NH₃⁹⁺ as an irregular planar cluster: a two-sided bound from Temple's inequality, with the next level bounded by Sturmians

An electron moves around these fixed nuclei, with positions (x, y, z) in bohr:
  1: charge 7 at (0, 0, 0)
  2: charge 1 at (−0.25, 0.16, 0)
  3: charge 1 at (−0.25, −0.17, 0)
  4: charge 1 at (−0.5, 0.01, 0)
E is the ground-state energy. In atomic units, without the constant repulsion between the nuclei, H = −∇²/2 + V, where V is the sum over the nuclei of −(charge)/(distance from the nucleus). Write Δ for ∇².
A variational calculation with many Gaussians gives E ≈ −33.138 (computed). It guides the search, but the proof does not rely on it. The task is to bound E from both sides, without a basis set. Proved bounds are rounded outwards at each step, and the window comes from the printed bounds.

Let E₁ be the next level among states that are even in z, as the lowest one is. On these states (H − E)(H − E₁) ≥ 0, as no level lies between. For a trial state with mean ⟨H⟩ < E₁ and variance σ² = ⟨H²⟩ − ⟨H⟩², that gives
  ⟨H⟩ − σ²/(E₁ − ⟨H⟩) ≤ E ≤ ⟨H⟩ (Temple's inequality).
E₁ may be replaced by a proved lower bound that is still above ⟨H⟩, but not by a variational estimate, which is too high. So first bound E₁ from below.

Let T = (k² − ∇²)/2. By the Birman–Schwinger principle, H has as many levels below −k²/2 as −kT⁻¹V has eigenvalues above k. For one nucleus of charge Z, that operator's eigenvalues are Z/n, and its eigenfunctions are the Sturmians of shell n, which are hydrogen-like orbitals that all have the exponent k. Keep the shells n ≤ N on each nucleus, and raise its other eigenvalues to Z/(N + 1). In the inner product ⟨f|T|g⟩, that gives
  −kT⁻¹V ≤ C + F,
where the number C is the sum of Z/(N + 1) over the nuclei, and F is the sum of Z(1/n − 1/(N + 1)) times the projection on each shell that is kept. F has finite rank, so its eigenvalues are those of a small matrix of the Sturmians' overlaps. These are polynomials times exponentials, such as (1 + kR) exp(−kR) for two 1s Sturmians a distance R apart. If C plus F's second largest eigenvalue on these states is at most k, then E₁ ≥ −k²/2. Here are the smallest such k, rounded up, as shells are added:
  N | size of the matrix | C | k | F's two largest eigenvalues | −k²/2, rounded down
  1 | 4 | 5.000 | 5.7 | 3.820, 0.696 | −16.25
  2 | 16 | 3.333 | 5.31 | 5.383, 1.974 | −14.10
One more step, not shown, raises the bound by less than 5% of its distance from the computed E, so it is not kept. At k = 5.31, the condition was verified in interval arithmetic, which proves E₁ ≥ −14.1.

Terms that are alike share a coefficient, and are written as sums:
  Σ is over all the nuclei
  Σ_A is over nucleus 1
  Σ_C is over nucleus 3
  Σ_D is over nucleus 4
  Σ_K is over the pair (1, 2), 0.30 apart
  Σ_L is over the pair (1, 3), 0.30 apart
  Σ_M is over the pair (2, 4), 0.29 apart
  Σ_O is over the pair (2, 3), 0.33 apart
  Σ_T is over the triple (1, 2, 3)
Inside a sum, a, b and d are the electron's distances from the first, second and third nucleus. So |∇a| = 1 and Δa = 2/a, and c = ∇a·∇b is the cosine of the angle between the directions to the two nuclei. Also r² = x² + y² + z².

Now take ψ = P, with P a combination of Slater-like functions, so that Hψ = VP − ΔP/2. The variance is the mean square of Hψ/ψ − ⟨H⟩, the deviation of the local energy. The tables of regions show where that is large, but do not steer the search. Each round scans a fixed list of functions, with exponents and constants sized from the variational calculation, skipping any that are nearly combinations of those in use. Of the candidates that do not raise ⟨H⟩ too far, it keeps the one that gives the least σ². The others shown are sampled afterwards, favouring a low σ² or ⟨H⟩ but leaving out near-ties with the one kept. These rounds are only computed, and the last state is then treated rigorously.

Using the computed E, draw an exponent at random near 0.9√(−2E), and round it. Start with equal orbitals on all the nuclei, P = Σ(exp(−7.5a)).
Then ⟨H⟩ ≈ −22.6 and σ² ≈ 820. Temple's correction is about 820/8.5 ≈ 96.

Round 1. The variance comes from these regions:
  region | probability | share of σ² | mean deviation there
  within 0.1 of nucleus 1 | 4% | 6% | −33
  within 0.1 of nucleus 2 | 5% | 25% | 39
  within 0.1 of nucleus 3 | 4% | 25% | 41
  within 0.1 of nucleus 4 | 4% | 31% | 50
  in between | 71% | 12% | −5
  over 0.3 from every nucleus | 12% | 1% | −8
Some of the candidates have these Laplacians:
  f = Σ_L(exp(−6a − 1.5b)), Δf = Σ_L((−12/a − 3/b + 38.25 + 18c) exp(−6a − 1.5b)).
  f = Σ_D(exp(−20a)), Δf = Σ_D((400 − 40/a) exp(−20a)).
  f = Σ_O((a + b) exp(−3.75a − 3.75b)), Δf = Σ_O((2/a − 7.5(a + b)/a + 2/b − 7.5(a + b)/b − 15(1 + c) + 28.125(1 + c)(a + b)) exp(−3.75a − 3.75b)).
  f = Σ_O(exp(−3.75a − 7.5b)), Δf = Σ_O((−7.5/a − 15/b + 14.0625(5 + 4c)) exp(−3.75a − 7.5b)).
  f = Σ_O(exp(−7.5a)/(0.2 + b)), Δf = Σ_O((−15/(a(0.2 + b)) + 56.25/(0.2 + b) − 2/(b(0.2 + b)²) + 15c/(0.2 + b)² + 2/(0.2 + b)³) exp(−7.5a)).
With the coefficients that minimize σ² for each of the 90 candidates, the results include:
  function | its coefficient | ⟨H⟩ | σ²
  Σ_L(exp(−6a − 1.5b)) | 110 | −32.55 | 51.4
  Σ_D(exp(−20a)) | −0.44 | −23.31 | 636
  Σ_O((a + b) exp(−3.75a − 3.75b)) | 74 | −23.21 | 196
  Σ_O(exp(−3.75a − 7.5b)) | −1.2 | −22.89 | 793
  Σ_O(exp(−7.5a)/(0.2 + b)) | −0.19 | −22.87 | 792
Keep Σ_L(exp(−6a − 1.5b)). Rounded, P = Σ(exp(−7.5a)) + 100 Σ_L(exp(−6a − 1.5b)).
Then ⟨H⟩ ≈ −32.6 and σ² ≈ 51. Temple's correction is about 51/19 ≈ 2.7.

Round 2. The variance comes from these regions:
  region | probability | share of σ² | mean deviation there
  within 0.1 of nucleus 1 | 14% | 60% | −8
  within 0.1 of nucleus 2 | 1% | 1% | −7
  within 0.1 of nucleus 3 | 2% | 10% | 14
  over 0.3 from every nucleus | 13% | 1% | 1.1
  elsewhere | 70% | 28% | 1.1
Some of the candidates have these Laplacians:
  f = Σ_A(exp(−7.5a)/(0.5 + a)), Δf = Σ_A((−15/(a(0.5 + a)) + 56.25/(0.5 + a) − 2/(a(0.5 + a)²) + 15/(0.5 + a)² + 2/(0.5 + a)³) exp(−7.5a)).
  f = Σ_O(ab exp(−3.75a − 3.75b)), Δf = Σ_O((2a/b + 2b/a − 7.5a(2 + c) − 7.5b(2 + c) + 2c + 28.125ab(1 + c)) exp(−3.75a − 3.75b)).
  f = Σ_K((a − b) exp(−7.5a)), Δf = Σ_K((2/a − 2/b − 30 + 15b/a + 56.25a − 56.25b + 15c) exp(−7.5a)).
  f = Σ_L(exp(−3.75a − 3.75b)), Δf = Σ_L((−7.5/a − 7.5/b + 28.125(1 + c)) exp(−3.75a − 3.75b)).
With the coefficients that minimize σ² for each of the 89 candidates, the results include:
  function | its coefficient | ⟨H⟩ | σ²
  Σ_A(exp(−7.5a)/(0.5 + a)) | 13 | −32.92 | 13.0
  Σ_O(ab exp(−3.75a − 3.75b)) | no gain (meaning under about 1%)
  Σ_K((a − b) exp(−7.5a)) | −43 | −32.64 | 26.0
  Σ_L(exp(−3.75a − 3.75b)) | −16 | −33.01 | 20.6
Keep Σ_A(exp(−7.5a)/(0.5 + a)). Rounded, P = Σ(exp(−7.5a)) + 80 Σ_L(exp(−6a − 1.5b)) + 13 Σ_A(exp(−7.5a)/(0.5 + a)).
Then ⟨H⟩ ≈ −32.91 and σ² ≈ 13. Temple's correction is about 13/19 ≈ 0.68.

Round 3. The variance comes from these regions:
  region | probability | share of σ² | mean deviation there
  within 0.1 of nucleus 1 | 17% | 16% | −0.1
  within 0.1 of nucleus 2 | 1% | 6% | −8
  within 0.1 of nucleus 3 | 2% | 19% | 10
  within 0.1 of nucleus 4 | under 0.5% | 1% | 2
  in between | 69% | 57% | −0.1
  over 0.3 from every nucleus | 11% | 1% | 0.1
Some of the candidates have these Laplacians:
  f = Σ_O(b exp(−7.5a)), Δf = Σ_O((2/b − 15b/a + 56.25b − 15c) exp(−7.5a)).
  f = Σ_C(exp(−7.5a)), Δf = Σ_C((56.25 − 15/a) exp(−7.5a)).
  f = Σ_L(exp(−5a − 5b)), Δf = Σ_L((−10/a − 10/b + 50 + 50c) exp(−5a − 5b)).
  f = exp(−7.5√(0.03 + r²)), Δf = (56.25r²/(0.03 + r²) + 7.5r²/((0.03 + r²)√(0.03 + r²)) − 22.5/√(0.03 + r²)) exp(−7.5√(0.03 + r²)).
With the coefficients that minimize σ² for each of the 88 candidates, the results include:
  function | its coefficient | ⟨H⟩ | σ²
  Σ_O(b exp(−7.5a)) | 26 | −32.964 | 11.3
  Σ_C(exp(−7.5a)) | −1.6 | −32.973 | 10.5
  Σ_L(exp(−5a − 5b)) | −14 | −33.033 | 5.76
  exp(−7.5√(0.03 + r²)) | 33 | −33.072 | 3.29
Keep exp(−7.5√(0.03 + r²)). Rounded, P = Σ(exp(−7.5a)) + 22 Σ_L(exp(−6a − 1.5b)) + 18 Σ_A(exp(−7.5a)/(0.5 + a)) + 33 exp(−7.5√(0.03 + r²)).
Then ⟨H⟩ ≈ −33.07 and σ² ≈ 3.4. Temple's correction is about 3.4/19 ≈ 0.18.

Round 4. The variance comes from these regions:
  region | probability | share of σ² | mean deviation there
  within 0.1 of nucleus 1 | 17% | 15% | −0.2
  within 0.1 of nucleus 2 | 1% | 16% | −7
  within 0.1 of nucleus 3 | 1% | 3% | 1.1
  within 0.1 of nucleus 4 | under 0.5% | 7% | 8
  in between | 69% | 56% | within ±0.05
  over 0.3 from every nucleus | 12% | 3% | 0.6
Some of the candidates have these Laplacians:
  f = Σ_K(exp(−1.5a − 6b)), Δf = Σ_K((−3/a − 12/b + 38.25 + 18c) exp(−1.5a − 6b)).
  f = Σ_A(a² exp(−10a)), Δf = Σ_A((6 − 60a + 100a²) exp(−10a)).
  f = Σ_K(exp(−3.75a − 3.75b)/(a + b)), Δf = Σ_K((−7.5/(a(a + b)) − 7.5/(b(a + b)) + 28.125(1 + c)/(a + b) − 2/(a(a + b)²) − 2/(b(a + b)²) + 15(1 + c)/(a + b)² + 4(1 + c)/(a + b)³) exp(−3.75a − 3.75b)).
With the coefficients that minimize σ² for each of the 87 candidates, the results include:
  function | its coefficient | ⟨H⟩ | σ²
  Σ_K(exp(−1.5a − 6b)) | 5.8 | −33.102 | 2.04
  Σ_A(a² exp(−10a)) | −19 | −33.072 | 3.25
  Σ_T(exp(−2.5a − 2.5b − 2.5d)) | 37 | −33.122 | 1.34
  Σ_K(exp(−3.75a − 3.75b)/(a + b)) | 1.5 | −33.095 | 2.13
Keep Σ_T(exp(−2.5a − 2.5b − 2.5d)). Rounded, P = Σ(exp(−7.5a)) + 25 Σ_L(exp(−6a − 1.5b)) + 58 Σ_A(exp(−7.5a)/(0.5 + a)) + 103 exp(−7.5√(0.03 + r²)) + 40 Σ_T(exp(−2.5a − 2.5b − 2.5d)).
Then ⟨H⟩ ≈ −33.124 and σ² ≈ 1.4. Temple's correction is about 1.4/19 ≈ 0.074.

Round 5. The variance comes from these regions:
  region | probability | share of σ² | mean deviation there
  within 0.1 of nucleus 1 | 17% | 55% | −1.3
  within 0.1 of nucleus 2 | 1% | 2% | −0.9
  within 0.1 of nucleus 3 | 1% | 8% | 2.3
  within 0.1 of nucleus 4 | under 0.5% | 1% | −3.5
  in between | 69% | 29% | 0.2
  over 0.3 from every nucleus | 12% | 5% | 0.6
Some of the candidates have these Laplacians:
  f = Σ_K(ab exp(−5a − 5b)), Δf = Σ_K((2a/b + 2b/a − 10a(2 + c) − 10b(2 + c) + 2c + 50ab(1 + c)) exp(−5a − 5b)).
  f = Σ_K(b² exp(−7.5a)), Δf = Σ_K((6 − 15b²/a + 56.25b² − 30bc) exp(−7.5a)).
  f = Σ_A(exp(−20a)), Δf = Σ_A((400 − 40/a) exp(−20a)).
  f = Σ_M((a + b) exp(−3.75a − 3.75b)), Δf = Σ_M((2/a − 7.5(a + b)/a + 2/b − 7.5(a + b)/b − 15(1 + c) + 28.125(1 + c)(a + b)) exp(−3.75a − 3.75b)).
With the coefficients that minimize σ² for each of the 86 candidates, the results include:
  function | its coefficient | ⟨H⟩ | σ²
  Σ_K(ab exp(−5a − 5b)) | −56 | −33.122 | 1.32
  Σ_K(b² exp(−7.5a)) | −33 | −33.133 | 0.888
  Σ_A(exp(−20a)) | −10 | −33.130 | 0.589
  Σ_M((a + b) exp(−3.75a − 3.75b)) | no gain
Keep Σ_A(exp(−20a)). Rounded, P = Σ(exp(−7.5a)) + 20 Σ_L(exp(−6a − 1.5b)) + 85 Σ_A(exp(−7.5a)/(0.5 + a)) + 113 exp(−7.5√(0.03 + r²)) + 57 Σ_T(exp(−2.5a − 2.5b − 2.5d)) − 10 Σ_A(exp(−20a)).
Then ⟨H⟩ ≈ −33.130 and σ² ≈ 0.59. Temple's correction is about 0.59/19 ≈ 0.031.
One more round still finds a gain, but only five rounds were planned, so stop here.

For the last state kept, integration with interval arithmetic on boxes, with separate bounds at the nuclei and far away, gives −33.1323 ≤ ⟨H⟩ ≤ −33.1271 and σ² ≤ 0.595. Temple's correction is at most 0.595/19.0 ≤ 0.0314, which proves −33.1637 ≤ E ≤ −33.1271, a window of 0.037.